Critical couplings of the well 1/sinh(r), from Birman–Schwinger traces

In the continuum in three dimensions, H = −∇² − g v(r) (ħ = 1, mass ½), with v(r) = 1/sinh(r). Bound states with ℓ = 0 appear at couplings g₁ < g₂ < …. Bound the first two from the sums Tₙ = Σⱼ gⱼ⁻ⁿ, then repeat for ℓ = 1 and for ℓ = 2.

Bounds are rounded outwards (lower ones down, upper ones up). Percentages come from the printed numbers.

At zero energy the radial function is f, with f″ + 2f′/r = −g v f and f(0) = 1. It decays when the Jost function D(g) = f(∞) vanishes. Expanding f = Σ(−g)ⁿfₙ gives f₀ = 1 and fₙ₊₁(r) = ∫₀^r s v(s) [1 − s/r] fₙ(s) ds, and these nested integrals were enclosed with piecewise Taylor polynomials in 1.3 s. With D = Σ(−g)ⁿdₙ:

d₁ = ∫ r v dr ≈ 2.467401
d₂ ≈ 1.745859, d₃ ≈ 0.5803126, d₄ ≈ 0.1118664, d₅ ≈ 0.01407229, d₆ ≈ 0.001246039

Decimals are shown rounded, and later steps use unrounded values. D is the determinant Π(1 − g/gⱼ) of a positive kernel, so T₁ = d₁, T₂ = d₁T₁ − 2d₂, and so on by Newton's identities:

T₂ ≈ 6.088068 − 3.491717 ≈ 2.596351
T₃ ≈ 6.406239 − 4.307733 + 1.740938 ≈ 3.839444
T₄ ≈ 9.4734480 − 4.5328617 + 1.4318640 − 0.4474657 ≈ 5.924985
T₅ ≈ 9.217225, T₆ ≈ 14.36328

Positivity means Tₙ^(−1/n) < g₁ < Tₙ₋₁/Tₙ. By Bonferroni's inequalities, the first zero of D cut off at order n is a lower bound for odd n and an upper one for even n. A validated node count gives 0.64140845 < g₁ < 0.64140846, and brackets give each printed bound's relative error, from the middle of that interval.

n | Tₙ^(−1/n) | Tₙ₋₁/Tₙ | zero at order n
1 | 0.405 (37%) | none | 0.405 (37%)
2 | 0.620 (3.3%) | 0.951 (48%) | none
3 | 0.6386 (0.44%) | 0.677 (5.5%) | 0.623 (2.9%)
4 | 0.64095 (0.071%) | 0.6481 (1.0%) | 0.6432 (0.28%)
5 | 0.641327 (0.013%) | 0.6429 (0.23%) | 0.641309 (0.016%)
6 | 0.641393 (0.0024%) | 0.64173 (0.050%) | 0.6414127 (0.00066%)

Four traces also define a 2×2 Ritz problem, (T₁ − gT₂)(T₃ − gT₄) = (T₂ − gT₃)², or g² − 7.244068g + 4.256018 = 0. Its roots G₁ ≈ 0.644936 and G₂ ≈ 6.5991 give g₁ ≤ 0.6450, 1.9 times closer than T₃/T₄, and g₂ ≤ 6.60. Taking G₂⁻⁴ ≈ 0.000527 out of T₄ raises that trace's bound from 0.640955 to g₁ ≥ 0.640970, which removes 3.3% of its error. Taking G₁⁻² ≈ 2.4042 out of T₂ gives g₂ ≥ 2.28, which is 19% below the node count's g₂ ≈ 2.8102.

For ℓ = 1, the kernel is [1 − (s/r)³]/3:
d₁ = ∫ r v dr/3 ≈ 0.8224670
d₂ ≈ 0.2758749, d₃ ≈ 0.05197289, d₄ ≈ 0.006336197
T₂ ≈ 0.6764520 − 0.5517498 ≈ 0.1247022
T₃ ≈ 0.102563458 − 0.226898014 + 0.155918679 ≈ 0.03158412
T₄ ≈ 0.0259769002 − 0.0344022108 + 0.0427459912 − 0.0253447869 ≈ 0.008975894
Then g² − 28.28394g + 85.63173 = 0, so 3.249 ≤ g₁ ≤ 3.45 and, from T₃, 5.18 ≤ g₂ ≤ 24.9.

For ℓ = 2, the kernel is [1 − (s/r)⁵]/5:
d₁ = ∫ r v dr/5 ≈ 0.4934802
d₂ ≈ 0.1077347, d₃ ≈ 0.01403417, d₄ ≈ 0.001239288
T₂ ≈ 0.243522728 − 0.215469464 ≈ 0.02805326
T₃ ≈ 0.013843730 − 0.053164959 + 0.042102503 ≈ 0.002781274
T₄ ≈ 0.0013725039 − 0.0030223108 + 0.0069255842 − 0.0049571530 ≈ 0.0003186243
Then g² − 65.84651g + 486.7299 = 0, so 7.48 ≤ g₁ ≤ 8.49 and, from T₃, 9.5 ≤ g₂ ≤ 57.4.

In these two cases node counts give g₁ ≈ 3.2894 and 7.7431, and g₂ ≈ 7.1519 and 13.275, so g₂/g₁ goes from 4.38 to 2.17 and 1.71. Bargmann's 1/T₁ now falls short of g₁ by 63% and 74%, and T₂^(−1/2) by 14% and 23%. Since 6.60 < 7.48, the second ℓ = 0 level binds before the first ℓ = 2 level.